Ground state of a quantum graph with two independent loops and seven Dirichlet ends

The wires are AB, AC, AF, BD, CE, DF, EG, FH, GH, BO, CO, DO, EO, FO, GO, HO of length 1. On each, the Hamiltonian is −d²/dx². At an end marked O, ψ = 0. At the vertices A to H, ψ is continuous and its outgoing slopes add up to zero. Bound the lowest level λ₁.

Bounds are rounded outwards (lower ones down, upper ones up), and the tabulated energies are rounded up. Gaps come from the printed bounds.

The total length is 16, and every point has two routes to O that share no wire, so rearrangement onto an interval gives λ₁ ≥ π²/256 ≥ 0.0385.

The torsion function w solves −w″ = 1. Its vertex values, named after the vertices, obey Σ(own − neighbour's)/ℓ = Σℓ/2, summed over a vertex's wires, of lengths ℓ:

6A − 2B − 2C − 2F = 3
−2A + 6B − 2D = 3
−2A + 6C − 2E = 3
−2B + 6D − 2F = 3
−2C + 6E − 2G = 3
−A − D + 4F − H = 2
−2E + 6G − 2H = 3
−2F − 2G + 6H = 3

So (A, B, C, D, E, F, G, H) = (487, 384, 375, 362, 335, 399, 327, 343)/202.

wire | ℓ | w, with x from the first end | maximum | ∫w | ∫w²
AB | 1 | 487/202 − x/101 − x²/2 | 2.411 at A | 2.2393 | 5.0374
AC | 1 | 487/202 − 11x/202 − x²/2 | 2.411 at A | 2.2170 | 4.9421
AF | 1 | 487/202 + 13x/202 − x²/2 | 2.413 at x = 13/202 | 2.2764 | 5.1992
BD | 1 | 192/101 + 79x/202 − x²/2 | 1.977 at x = 79/202 | 1.9299 | 3.7268
CE | 1 | 375/202 + 61x/202 − x²/2 | 1.902 at x = 61/202 | 1.8408 | 3.3931
DF | 1 | 181/101 + 69x/101 − x²/2 | 2.025 at x = 69/101 | 1.9670 | 3.8733
EG | 1 | 335/202 + 93x/202 − x²/2 | 1.764 at x = 93/202 | 1.7219 | 2.9666
FH | 1 | 399/202 + 45x/202 − x²/2 | 2.000 at x = 45/202 | 1.9200 | 3.6941
GH | 1 | 327/202 + 117x/202 − x²/2 | 1.787 at x = 117/202 | 1.7417 | 3.0356
BO | 1 | 192/101 − 283x/202 − x²/2 | 1.901 at B | 1.0338 | 1.3713
CO | 1 | 375/202 − 137x/101 − x²/2 | 1.856 at C | 1.0116 | 1.3118
DO | 1 | 181/101 − 261x/202 − x²/2 | 1.792 at D | 0.9794 | 1.2282
EO | 1 | 335/202 − 117x/101 − x²/2 | 1.658 at E | 0.9125 | 1.0633
FO | 1 | 399/202 − 149x/101 − x²/2 | 1.975 at F | 1.0710 | 1.4735
GO | 1 | 327/202 − 113x/101 − x²/2 | 1.619 at G | 0.8927 | 1.0168
HO | 1 | 343/202 − 121x/101 − x²/2 | 1.698 at H | 0.9323 | 1.1109

For a positive function, the least value of −w″/w is a lower bound (Barta), so λ₁ ≥ 1/max w ≥ 0.4144. As a trial state, w gives λ₁ ≤ ∫w/∫w² ≈ 24.687/44.444, at most 0.5555.

Grounding one more vertex (ψ = 0 there) gives a lowest level of at most λ₂. The new torsion function peaks at 1.472 for A, 13/8 for B, 1.740 for C, 1.897 for D, 2.106 for E, 1.546 for F, 2.208 for G and 2.097 for H. With A grounded it has B = 1271/1427, C = 2627/2854, D = 3345/2854, E = 1800/1427, F = 1606/1427, G = 1946/1427, H = 3795/2854 and peaks on GH, so Barta gives λ₂ ≥ 0.679.

With more digits, the energy of w is 24.6873/44.4439 ≈ 0.555471, and its variance is 16/44.4439 − 0.555471² ≈ 0.051456. Temple's bound is 0.555471 − 0.051456/(0.679 − 0.555471), so λ₁ ≥ 0.1389, no better than Barta's 0.4144. Each further step solves −v″ = w and replaces w by v. The table gives its energy and variance, and Temple's bound both with λ₂ ≥ 0.679 and with λ₂ ≥ 1.12, which an exact count of levels proves.

step | upper | variance | lower, with 0.679 | with 1.12 | smaller gap/upper | time so far
1 | 0.555472 | 0.051456 | 0.1389 | 0.4643 | 16% | <1 ms
2 | 0.5472 | 0.00090 | 0.5403 | 0.5456 | 0.29% | 2 ms
3 | 0.5462635 | 0.0001514 | 0.54512 | 0.54599 | 0.050% | 4 ms
4 | 0.5460768 | 3.254×10⁻⁵ | 0.545831 | 0.546020 | 0.010% | 6 ms